Certified bond orders and spin correlations of the cyclopentadienyl radical in the Hubbard model

The molecule is C₅H₅, with the SMILES [CH]1C=CC=C1. Its five carbons, numbered in that order, have one π orbital each, and the five bonds are 1–2–3–4–5 and 1–5. The Hamiltonian is H = −t Σ hᵢⱼ + U Σ nᵢ↑nᵢ↓, where hᵢⱼ = Σσ (c†ᵢσ cⱼσ + h.c.) hops along a bond. Here t = 1 and U = 4, so energies are in units of t.

Consider the lowest state of this finite lattice model with five π electrons and total spin S = Sᶻ = 1/2, or the equal mixture if there are several. We bound its expectation values of four local operators X, such as h₁₂, n₁↑n₁↓ and S₁·S₂. A bond's order is ⟨hᵢⱼ⟩/2.

Bounds are rounded outwards (lower ones down, upper ones up). Ratios and percentages come from the printed numbers.

The Hückel levels are −2, −0.618 (twice) and 1.618 (twice), so five free electrons leave an open shell, with three in the two orbitals at −0.618. A numerical eigenvector of spin 1/2 over 100 determinants shows that the lowest doublet has ⟨H⟩ ≤ −2.5999, against −1.9653 for the best determinant found, a correlation energy of 0.6346. So that doublet's ⟨X⟩ lies between the least and greatest values over all moments that obey its ceiling on ⟨H⟩, make ⟨A†B⟩ a positive semidefinite matrix, and have ⟨A†Z⟩ = 0 for Z = Σnᵢ − 5 and the total Sᶻ − 1/2 and S⁺. They are also invariant under the 10 permutations of the atoms that preserve H. A and B run over 1, cᵢσ, nᵢ, nᵢ↑nᵢ↓, cᵢ↑cᵢ↓ and the spins Sᵢ and the families below, together with adjoints, spin-rotated images and i ↔ j.

level | added | moments | ⟨H⟩ ≥ | room under the ceiling | room/correlation energy | seconds for all X
1 | nᵢ↓cᵢ↑ on the 5 atoms | 31 | −3.1404 | 0.5405 | 85% | 0.8
2 | Sᶻᵢcⱼ↑ + S⁻ᵢcⱼ↓ on the 5 bonds; Sᶻᵢcₖ↑ + S⁻ᵢcₖ↓ on the 5 pairs i, k two bonds apart | 91 | −2.7393 | 0.1394 | 22% | 2.3
3 | c†ᵢσ cⱼσ′ and cᵢσ cⱼσ′ on the 5 bonds; nᵢcⱼ↑ on the 5 bonds; c†ⱼ↓cᵢ↑cᵢ↓ on the 5 bonds; the spin-½ parts of c†cc, one factor per atom, on the 5 connected triples | 288 | −2.6512 | 0.0513 | 8.1% | 28
4 | stationarity conditions, ⟨[H, A†B]⟩ = 0, true of any eigenstate, for A and B of the form cᵢ↑ or nᵢ↓cᵢ↑ | 288 | −2.6502 | 0.0503 | 7.9% | 28

Each end of each interval on ⟨X⟩ has its own verified certificate.

X | level 1 | level 2 | level 3 | level 4 | symmetry-averaged trial state
h₁₂ | [0.65, 1.13] | [0.74, 1.04] | [0.791, 0.973] | [0.848, 0.935] | 0.887
n₁↑n₁↓ | [0.033, 0.152] | [0.056, 0.129] | [0.0678, 0.1131] | [0.0820, 0.1036] | 0.0918
S₁·S₂ | [−0.47, 0.20] | [−0.343, −0.209] | [−0.317, −0.249] | [−0.302, −0.254] | −0.273
S₁·S₃ | [−0.47, 0.20] | [−0.017, 0.090] | [0.027, 0.069] | [0.027, 0.066] | 0.042

Level 3 proves that the spins on atoms 1 and 3 are ferromagnetically correlated. Stationarity narrows the intervals by 7% for S₁·S₃ up to 52% for n₁↑n₁↓.

A worse trial state raises the ceiling. At level 3 the interval for h₁₂ then grows like this:

ceiling raised by | room | interval | width/√room
0 | 0.0513 | [0.791, 0.973] | 0.80
0.05 | 0.1013 | [0.749, 1.004] | 0.80
0.2 | 0.2513 | [0.661, 1.058] | 0.79
0.8 | 0.8513 | [0.434, 1.147] | 0.77

From the first row to the third, the width goes as the room to the power 0.49, near the ½ expected if the least energy at fixed ⟨X⟩ is quadratic in ⟨X⟩.